A Delsarte–Yudin test of a Reed–Solomon code of length 5 and dimension 2 over GF(11) as a ground state of 1/r² on S⁴⁹

N = 121 classical particles lie on the unit sphere in ℝ⁵⁰, and r is the chord between two. The energy E sums 1/r² over all 7260 pairs, and E₀ is its minimum. The candidate is the values of all polynomials of degree below 2 over GF(11) at 5 fixed points, with each symbol replaced by a vertex of a regular simplex in ℝ¹⁰ centred at 0 and the whole vector normalized.

Bounds are rounded outwards (lower ones down, upper ones up). Unlike other decimals, differences from a bound (also as percentages) use its printed value.

Words that differ in w places have the inner product 1 − (11/50)w. Any 2 symbols determine a word, so inclusion–exclusion counts its partners as 50 at w = 4, 70 at w = 5.

With t = x·y = 1 − r²/2, a pair has f(t) = 1/(2 − 2t). The zonal polynomials of S⁴⁹ are P₁ = t, P₂ = (50t² − 1)/49, P₃ = (52t³ − 3t)/49, P₄ = (936t⁴ − 104t² + 1)/833, … Decimals are calculated from unrounded values, and then rounded.
t | partners n | f | P₂ | P₃ | P₄
−1/10 | 70 | 5/11 | −1/98 | 31/6125 | 67/1041250
3/25 | 50 | 25/44 | −1/175 | −603/109375 | −0.00036436
So E/N = ½ Σ n f = 1325/44. The candidate's structure factors S_k = 1 + Σ n P_k are S₁ = 0, S₂ = 0, S₃ = 4719/4375, S₄ = 0.98629, so it's a 2-design. Any configuration's S_k are sums of squares, and for h = Σ c_k P_k,
2E/N = 121c₀ − h(1) + Σ n (f − h) + Σ_(k≥1) c_k S_k.
A bound needs h ≤ f and c₁, c₂, … ≥ 0.

Interpolating f at its own −1/10, −1/10, 3/25, 3/25 gives Newton coefficients 5/11, 50/121, 625/1331, 15625/29282, and h = 59755/117128 + (201925/380666) P₁ + (7350/14641) P₂ + 0.502819 P₃. It proves E₀/N ≥ 29.842, and misses the candidate by (c₃S₃)/2 ≈ 0.27.

In an ideal 3-design, the 120 partners would have Σt = −1, Σt² = 71/50, Σt³ = −1. Gauss quadrature puts them at the roots of 500t² + 350t − 3, that is at −0.7085, 0.0085, with weights 2.81, 117.19. Let h touch f nearby. The divided differences of f at −2/3, −2/3, 0, 0 are
order 0: 3/10, 3/10, 1/2, 1/2
order 1: 9/50, 3/10, 1/2
order 2: 9/50, 3/10
order 3: 9/50
Newton's products expand as
t + 2/3 = 2/3 + P₁
(t + 2/3)² = 209/450 + (4/3) P₁ + (49/50) P₂
(t + 2/3)²t = 2/75 + (235/468) P₁ + (98/75) P₂ + (49/52) P₃
So h = 1271/2500 + (1327/2600) P₁ + (1029/2500) P₂ + (441/2600) P₃. The slack f − h = (9/50)(t + 2/3)²t²/(1 − t) is nonnegative on [−1, 1). Hence E₀/N ≥ (121c₀ − h(1))/2 = (121 × 1271/2500 − 8/5)/2, and
29.958 ≤ E₀/N ≤ 30.114.

These bounds differ by 0.156, which is 30% of the 0.525 saved over random positions. Of the slack, 11.8% comes from t = −1/10, 29.3% from t = 3/25 and 58.9% from S₃.

Lower degrees give 29.75 (degree 1, contacts at −0.008) and 29.92 (degree 2, contacts at −1, 0.004).